Order of two Bloch levels at X in a rectangular lattice with plane group pm

A particle in the infinite continuum has H = −∇² + V, with

V = 0.2 C₁ + 0.1 C₂ + 0.1 C₃ + 0.2 C₄
C₁ = cos x
C₂ = cos y
C₃ = sin y
C₄ = cos x sin y

The coordinates are the phases bᵢ·r of the cell's reciprocal basis, so ∇² = ∂x² + 2∂y², with energies in units of ħ²b₁²/2m. Reciprocal vectors G = (h, j) have integer entries, and |G|² = h² + 2j².

At Bloch vector k = (1/2, 0), sector A is even under (x, y) → (−x, y). Sector B is odd under (−x, y). Bound their lowest levels, E_A and E_B, and Δ = E_B − E_A.

Bounds are rounded outwards (lower ones down, upper ones up). Percentages, and bounds on Δ for this V, come from the printed numbers.

Term by term V ≥ −(0.2×1 + 0.1×1 + 0.1×1 + 0.2×1) = −0.6, and subdividing the cell proves V ≥ v = −0.342.

Sector A has symmetrized waves of kinetic energy 0.25, 2.25, 2.25, …, of which eight are needed.

function | kinetic energy t | mean square
f₁ = cos(x/2) | 0.25 | 1/2
f₂ = cos(3x/2) | 2.25 | 1/2
f₃ = cos(x/2) cos y | 2.25 | 1/4
f₄ = cos(x/2) sin y | 2.25 | 1/4
f₅ = cos(3x/2) sin y | 4.25 | 1/4
f₆ = cos(x/2) cos 2y | 8.25 | 1/4
f₇ = cos(x/2) sin 2y | 8.25 | 1/4
f₈ = cos(3x/2) cos 2y | 10.25 | 1/4

C₁f₁ = (1/2) f₁ + (1/2) f₂
C₂f₁ = f₃
C₃f₁ = f₄
C₄f₁ = (1/2) f₄ + (1/2) f₅
Vf₁ = 0.1 f₁ + 0.1 f₂ + 0.1 f₃ + 0.2 f₄ + 0.1 f₅
C₁f₄ = (1/2) f₄ + (1/2) f₅
C₂f₄ = (1/2) f₇
C₃f₄ = (1/2) f₁ − (1/2) f₆
C₄f₄ = (1/4) f₁ + (1/4) f₂ − (1/4) f₆ − (1/4) f₈
Vf₄ = 0.1 f₁ + 0.05 f₂ + 0.1 f₄ + 0.1 f₅ − 0.1 f₆ + 0.05 f₇ − 0.05 f₈

So f₁ has energy θ = 0.25 + 0.1 = 0.35, and squared couplings (after normalization) w₂ = 0.1² = 0.01, w₃ = 0.1²/2 = 0.005, w₄ = 0.2²/2 = 0.02 and w₅ = 0.1²/2 = 0.005. Orthogonal to f₁ and f₄, H ≥ t + v ≥ 2.25 − 0.342 = 1.908. So E = 0.33 is a lower bound if the Schur complement of H − E on f₁ and f₄ is nonnegative. Each other function lowers that by at most the product of its couplings over t + v − E, which leaves 1/2 × [[a, b], [b, c]], with
a = 0.02 − 0.015/1.578 − 0.005/3.578 ≥ 0.00909
c = 1.01 − 0.0025/1.578 − 0.005/3.578 − 0.00625/7.578 − 0.00125/9.578 ≥ 1.00606
|b| = |0.1 − 0.005/1.578 − 0.005/3.578| ≤ 0.09544
As a > 0 and ac ≥ b², E_A ≥ 0.33. From above, f₁ + u f₄ has energy (0.35 + 0.2 u + 1.175 u²)/(1 + 0.5 u²), and u = −0.1 gives E_A ≤ 0.3401.

Sector B starts at t = 0.25, 2.25, 2.25, …, of which eight are needed.

function | t | mean square
g₁ = sin(x/2) | 0.25 | 1/2
g₂ = sin(3x/2) | 2.25 | 1/2
g₃ = sin(x/2) sin y | 2.25 | 1/4
g₄ = sin(x/2) cos y | 2.25 | 1/4
g₅ = sin(3x/2) sin y | 4.25 | 1/4
g₆ = sin(3x/2) cos y | 4.25 | 1/4
g₇ = sin(5x/2) | 6.25 | 1/2
g₈ = sin(5x/2) sin y | 8.25 | 1/4

C₁g₁ = −(1/2) g₁ + (1/2) g₂
C₂g₁ = g₄
C₃g₁ = g₃
C₄g₁ = −(1/2) g₃ + (1/2) g₅
Vg₁ = −0.1 g₁ + 0.1 g₂ + 0.1 g₄ + 0.1 g₅
C₁g₂ = (1/2) g₁ + (1/2) g₇
C₂g₂ = g₆
C₃g₂ = g₅
C₄g₂ = (1/2) g₃ + (1/2) g₈
Vg₂ = 0.1 g₁ + 0.1 g₃ + 0.1 g₅ + 0.1 g₆ + 0.1 g₇ + 0.1 g₈

Here θ = 0.25 − 0.1 = 0.15, and w₂ = 0.1² = 0.01, w₄ = 0.1²/2 = 0.005 and w₅ = 0.1²/2 = 0.005. Keeping g₁ and g₂, with E = 0.1412 below 2.25 − 0.342:
a = 0.0088 − 0.005/1.7668 − 0.005/3.7668 ≥ 0.00464
c = 2.1088 − 0.005/1.7668 − 0.01/3.7668 − 0.01/5.7668 − 0.005/7.7668 ≥ 2.10093
|b| = |0.1 − 0.005/3.7668| ≤ 0.09868
As a > 0 and ac ≥ b², E_B ≥ 0.1412. From above, g₁ + u g₂ has energy (0.15 + 0.2 u + 2.25 u²)/(1 + u²), and u = −0.048 gives E_B ≤ 0.1453.

So far −0.1989 ≤ Δ ≤ −0.1847, which already puts B lower. Now let P project on a sector's n functions of least kinetic energy, listed above or not. Ritz's upper bound ignores the rest. Schur's lower bound keeps the couplings to them, but lowers V to −0.342 among them. Aronszajn's lowers W = V + 0.342 ≥ 0 to WP(PWP)⁻¹PW, and also bounds the second level, which Temple's inequality needs.

sector | n | Ritz (upper) | Schur | Aronszajn | Temple | (upper − best lower)/splitting | time
A | 1 | 0.350 | 0.326 | 0.327 | 0.324 | 12% | 4 ms
A | 4 | 0.3329 | 0.3318 | 0.3318 | 0.3308 | 0.58% | 4 ms
A | 11 | 0.3319327 | 0.3319302 | 0.3319302 | 0.3319203 | 0.0013% | 4 ms
B | 1 | 0.1500 | 0.1401 | 0.1405 | 0.1386 | 5.0% | 4 ms
B | 4 | 0.1428 | 0.1415 | 0.1415 | 0.1404 | 0.68% | 4 ms
B | 11 | 0.14163007 | 0.14162930 | 0.14162931 | 0.14162623 | 0.00040% | 4 ms

Hence −0.19030339 ≤ Δ ≤ −0.19030013, and B is lower. Among all the levels at this k (uncertified), E_A is band 2 and E_B is band 1.

First-order perturbation theory gives Δ = −0.2. Second order gives 0.35 − 0.035/2 − 0.005/4 ≈ 0.33125 for A, which is provably too low, by about 0.36% of |Δ|. For B it gives 0.15 − 0.015/2 − 0.005/4 ≈ 0.14125, which is provably too low, by about 0.20% of |Δ|.

With λV in place of V, the two unrounded second-order sums predict Δ ≈ −0.2 λ + 0.01 λ².

λ | predicted | certified Δ
−1 | 0.210 | [0.210, 0.211]
0.25 | −0.0494 | [−0.0494, −0.0493]
0.5 | −0.0975 | [−0.0976, −0.0975]
1 | −0.190 | [−0.191, −0.190]
2 | −0.360 | [−0.364, −0.363]
4 | −0.640 | [−0.671, −0.670]